Electrons at fillings 1/5, 3/8 and 3/5 of a Landau level that is 75% n = 1 and 25% n = 0, with softened Coulomb repulsion

Spin-polarized electrons on the infinite plane are confined to a Landau level that is 75% n = 1 and 25% n = 0, with ν particles per flux quantum. Lengths are in magnetic lengths ℓ, and energies in e²/ℓ. The Coulomb law is softened over a length 2. The pair potential is v(r) = 1/√(r² + 4), with transform v̂(k) = 2π exp(−2k)/k. The level's form factor is F = 1 − (3/8)x, with x = k². We bound ε, the least interaction energy per particle less the uniform mean field, in this projected model.

Bounds are rounded outwards: lower ones and their terms down, and upper ones (the trial states' energies) up. Gaps and percentages come from the printed numbers.

The guiding centres Rⱼ have a structure factor s = ⟨|Σⱼ exp(ik·Rⱼ)|²⟩/N ≥ 0, averaged over angles and without the mean density's peak. Write x = k² and [f] = ∫s f exp(−x/2) dx. A particle has on average aₘ = 2ν − 2(−1)ᵐ + [Lₘ] ≥ 0 partners of relative angular momentum m, with Laguerre's Lₘ(x). The statistics make aₘ = 0 for even m. Pairs of holes can't be negative in number either, so aₘ ≥ 8 − 4/ν for odd m. With U = (1 − (3/8)x)² v̂/(4π), ε = ε₀ + [U]/2, where ε₀ = −½∫U exp(−x/2) dx = −0.17898, rounded down. Since s ≥ 0, any W ≤ U has [W] ≤ [U]. A certificate is a W whose moment the constraints bound from below. Interval arithmetic proves each inequality for all x > 0.

Those are the pair constraints. For three-fermion operators O, ⟨O†O + OO†⟩ ≥ 0 gives matrix conditions on the same unknowns. T2 is for a pair with odd m and a hole with angular momentum j about it, up to some m + j. Its diagonal is aₘ/4 + [ψ] ≥ 1, where ψ = 2(i!/(i + l)!) xˡ Lᵢ⁽ˡ⁾(x)² exp(−x/2), i = min(m, j) and l = |m − j|. T1 is for three particles, up to some total angular momentum, and starts with 3a₁ + a₃ ≥ 16 − 16/(3ν).

ν = 1/5.
W = 0.0293L₀ + 0.0185L₁ + 0.0104L₂ + 0.0054L₃ + 0.0022L₄ + 0.0007L₅ = 0.0665 − 0.0678x + 0.0468x²/2 − 0.0212x³/6 + 0.0057x⁴/24 − 0.0007x⁵/120 ≤ U

x | 0.5 | 1 | 1.5 | 2 | 4 | 5.7 | 10 | 13.8
U | 0.1135 | 0.0264 | 0.0067 | 0.0013 | 0.0011 | 0.0023 | 0.0021 | 0.0014
W | 0.0380 | 0.0188 | 0.0067 | −0.0002 | −0.0016 | 0.0016 | −0.0132 | −0.0047

So [W] = 0.0346 − 0.133ν + 0.0185a₁ + 0.0054a₃ + 0.0007a₅, and ε ≥ −0.17898 + 0.00400 = −0.17498.

ν = 3/8. No short certificate was found that gains much.

ν = 3/5. No short certificate was found that gains much.

Upper bounds come from Hartree–Fock states. Uniform occupation gives νε₀, and each density wave adds its direct energy less its exchange.

State | ν = 1/5 | ν = 3/8 | ν = 3/5
uniform occupation | −0.0357 | −0.0671 | −0.1073
stripes | −0.1470 (period 5.9) | −0.1601 (period 5.2) | −0.1671 (period 5.2)
triangular Wigner crystal | −0.1651 | −0.1674 | −0.1712 (of holes)
triangular crystal of 2-particle bubbles | −0.1464 | −0.1659 | −0.1708 (of holes)
triangular crystal of 3-particle bubbles | – | −0.1589 | −0.1671 (of holes)

Optimized lower bounds follow, first from the pair constraints up to a given m, and last with one group of them left out.

Constraints | ν = 1/5 | ν = 3/8 | ν = 3/5 | Time
s ≥ 0 alone | −0.1790 | −0.1790 | −0.1790 | –
m ≤ 1 | −0.1790 | −0.1790 | −0.1790 | 0.03 s
m ≤ 3 | −0.1766 | −0.1790 | −0.1790 | 0.03 s
m ≤ 5 | −0.1748 | −0.1789 | −0.1790 | 0.04 s
m ≤ 7 | −0.1744 | −0.1789 | −0.1790 | 0.06 s
m ≤ 11 | −0.1744 | −0.1789 | −0.1789 | 0.09 s
m ≤ 15 | −0.1743 | −0.1789 | −0.1789 | 0.1 s
m ≤ 19 | −0.1743 | −0.1789 | −0.1789 | 0.1 s
pairs and T1 to 15 | −0.1743 | −0.1787 | −0.1788 | 0.2 s
pairs and T2 to 4 | −0.1743 | −0.1789 | −0.1789 | 0.1 s
pairs and T2 to 10 | −0.1741 | −0.1779 | −0.1783 | 0.4 s
pairs and T1 to 15 and T2 to 16 | −0.1736 | −0.1772 | −0.1779 | 1.3 s
m ≤ 19 without the statistics' zeros | −0.1743 | −0.1789 | −0.1790 | –
m ≤ 19 without aₘ ≥ 0 | −0.1788 | −0.1789 | −0.1789 | –
m ≤ 19 without hole pairs | – | – | −0.1789 | –

With gaps relative to the best trial state's gain over uniform occupation:
At ν = 1/5, −0.1736 ≤ ε ≤ −0.1651 (6.6%); T1 and T2 close 7.6% of the gap that pairs leave.
At ν = 3/8, −0.1772 ≤ ε ≤ −0.1674 (9.8%); T1 and T2 close 15% of the gap that pairs leave.
At ν = 3/5, −0.1779 ≤ ε ≤ −0.1712 (10%); T1 and T2 close 13% of the gap that pairs leave.

The first amplitudes at the relaxations' optima are uncertified, and 0 means under 0.0005. They're left out for ν = 3/8 and ν = 3/5.

m | 1 | 3 | 5 | 7
pseudopotential Vₘ | 0.294 | 0.237 | 0.200 | 0.175
ν = 1/5: aₘ with pair constraints | 0 | 0 | 0 | 0.83
with T1 and T2 | 0 | 0 | 0.38 | 1.01
in the best trial state | 0.01 | 0.17 | 0.71 | 1.38